Pairing of 42 active spin-½ atoms in shells of a 2:1 prolate trap: quasi-spin bounds

Above four frozen levels, the model keeps five levels at ε = 0, 1, 2, 3, 4 (in model units), with room for Ω = 6, 6, 10, 10, 15 time-reversed pairs. All 42 spin-½ atoms are paired (seniority 0). With p_j pairs in level j, and S₊ = Σ S_j₊ creating a pair in any state,
H = 2 p₂ + 4 p₃ + 6 p₄ + 8 p₅ − G S₊S₋, G = 0.04.
Bound the lowest energy E in this sector.

Bounds are rounded outwards (lower ones down, upper ones up), and the terms that go into them to the safe side. Gaps come from the printed numbers, unless stated otherwise.

The levels are quasi-spins 3, 3, 5, 5, 15/2, with S_j₊S_j₋ = p_j(Ω_j − p_j + 1). The Fermi sea p = (6, 6, 9, 0, 0) gives E ≤ 48 − 0.04·(6·1 + 6·1 + 9·2) = 46.8. The total quasi-spin is ≤ 47/2, so its Casimir gives S₊S₋ ≤ 21·27 = 567 and E ≥ 48 − 0.04·567 = 25.32. The state φ that attains 567 fills each level to 21/47, and has energy (21/47)·232 − 22.68 ≤ 80.980.

Schur complement. The state φ draws 21 of 47 places without replacement, so its energy variance is (21·26/46)·[1504/47 − (232/47)²] ≤ 90.615. Orthogonal to φ the quasi-spin is ≤ 45/2, so S₊S₋ ≤ 20·26 and H ≥ 48 − 0.04·520 = 27.2. With φ's energy rounded down, the lower root of (80.9795 − E)(27.2 − E) = 90.615 gives E ≥ 25.564.

Barta. No off-diagonal element of H is positive, so E is at least the least local energy Hψ/ψ of any ψ > 0. With the amplitude Π x_j^p_j on each placement of the 21 pairs, Hψ/ψ = Σ 2ε_j p_j − G[21 + (Σ p_j/x_j)(Σ (Ω_j − p_j) x_j)]. For x = 1, 1, 0.71, 0.19, 0.14, the five lowest of the 4,872 fillings p and the highest are
(6, 6, 9, 0, 0): 48 − 0.04·(21 + 24.6761·4.71) ≥ 42.511
(6, 6, 0, 9, 0): 66 − 0.04·(21 + 59.3685·9.39) ≥ 42.861
(6, 6, 8, 1, 0): 50 − 0.04·(21 + 28.5308·5.23) ≥ 43.191
(6, 5, 0, 10, 0): 70 − 0.04·(21 + 63.6316·10.2) ≥ 43.198
(6, 6, 1, 8, 0): 64 − 0.04·(21 + 55.5138·8.87) ≥ 43.463
(0, 2, 10, 0, 9): 116 − 0.04·(21 + 80.3703·12.74) ≥ 74.203
So E ≥ 42.511.

Pair vibrations (RPA). Close the lowest three levels, with 22 pairs and energy 52. Let b = S_j₋/√Ω_j above and S_j₊/√Ω_j below. Then b†b is at most the number of excitations and [b, b†] ≤ 1, so Bogoliubov's sum of squares for true bosons, if stable, still bounds H from below. Give the bosons the coupling 0.035, and bound the other 0.005 of G by the Casimir. The modes solve
6/z + 6/(z − 2) + 10/(z − 4) + 10/(6 − z) + 15/(8 − z) = 1/0.035.
At z = 4.8489 the left side is at most 1.2374 + 2.1061 + 11.7800 + 8.6874 + 4.7603 < 1/0.035, so this chemical potential is stable, and the roots below that are ≤ 0.1944, 2.2284 and 4.8489. Their shifts from the closed levels give the zero-point energy, and the missing pair counts at the chemical potential, so E ≥ 52 − 4.8489 − (0.1944 − 0) − (2.2284 − 2) − (4.8489 − 4) − 0.005·567 ≥ 43.044.

Cauchy–Schwarz. Here the hole ordering S₊S₋ = S₋S₊ − 5 does better. With weights w = 0.05, 0.08, 0.29, 0.3, 0.28 of sum 1, S₋S₊ ≤ Σ S_j₋S_j₊/w_j, so H ≥ Σ f_j(p_j) + 0.2 with convex f_j:
f₁ = −(0.04/0.05)(p + 1)(6 − p), increments −3.200, −1.600, 0, 1.600, 3.200, 4.800
f₂ = 2 p − (0.04/0.08)(p + 1)(6 − p), increments 0, 1.000, 2.000, 3.000, 4.000, 5.000
f₃ = 4 p − (0.04/0.29)(p + 1)(10 − p), increments 2.897, 3.172, 3.448, 3.724, …, 5.379
f₄ = 6 p − (0.04/0.3)(p + 1)(10 − p), increments 4.933, 5.200, 5.467, 5.733, …, 7.333
f₅ = 8 p − (0.04/0.28)(p + 1)(15 − p), increments 6.143, 6.429, 6.714, 7.000, …, 10.143
The 21 smallest increments end at 5.000 (next: 5.103) and give p = (6, 6, 8, 1, 0), so E ≥ 0 + 12 + 29.5172 + 3.6 − 2.1429 + 0.2 ≥ 43.174.

The projected BCS state (S₁₊ + 0.59 S₂₊ + 0.19 S₃₊ + 0.023 S₄₊ + 0.011 S₅₊)²¹|0⟩/21! has a squared norm of about 4.58×10⁻¹⁵, the t²¹ coefficient of (1 + t)⁶ (1 + 0.3481 t)⁶ (1 + 0.0361 t)¹⁰ (1 + 0.000529 t)¹⁰ (1 + 0.000121 t)¹⁵. It has ⟨p⟩ ≈ 5.96, 5.89, 8.43, 0.525, 0.185 and, from unrounded values, Σ 2ε_j⟨p_j⟩ ≤ 50.15512 and ⟨S₊S₋⟩ ≥ 105.30813, so E ≤ 50.15512 − 0.04·105.30813 ≤ 45.9428. Barta's least and greatest local energies Hψ/ψ for a converged ψ > 0 (4,872 components, 0.2 s) give 45.8827 ≤ E ≤ 45.8828, with ⟨p⟩ ≈ 5.96, 5.89, 8.45, 0.526, 0.178. That upper bound is a gain of 0.9172 on the sea, of which this projected state misses 6.5%.

The column G = 0.04 gives the gap from each lower bound above to 45.8828, as a share of that gain. The other two use their own gains, and retuned, unrounded bounds.
method | G = 0.01 | G = 0.04 | G = 0.16 | time
Casimir | 18361% | 2242% | 104% | <1 ms
Schur | 22231% | 2215% | 90% | <1 ms
Barta | 1021% | 368% | 13% | 0.1 s
bosons | 78% | 310% | 62% | 0.1 s
Cauchy–Schwarz | 2035% | 295% | 33% | 0.1 s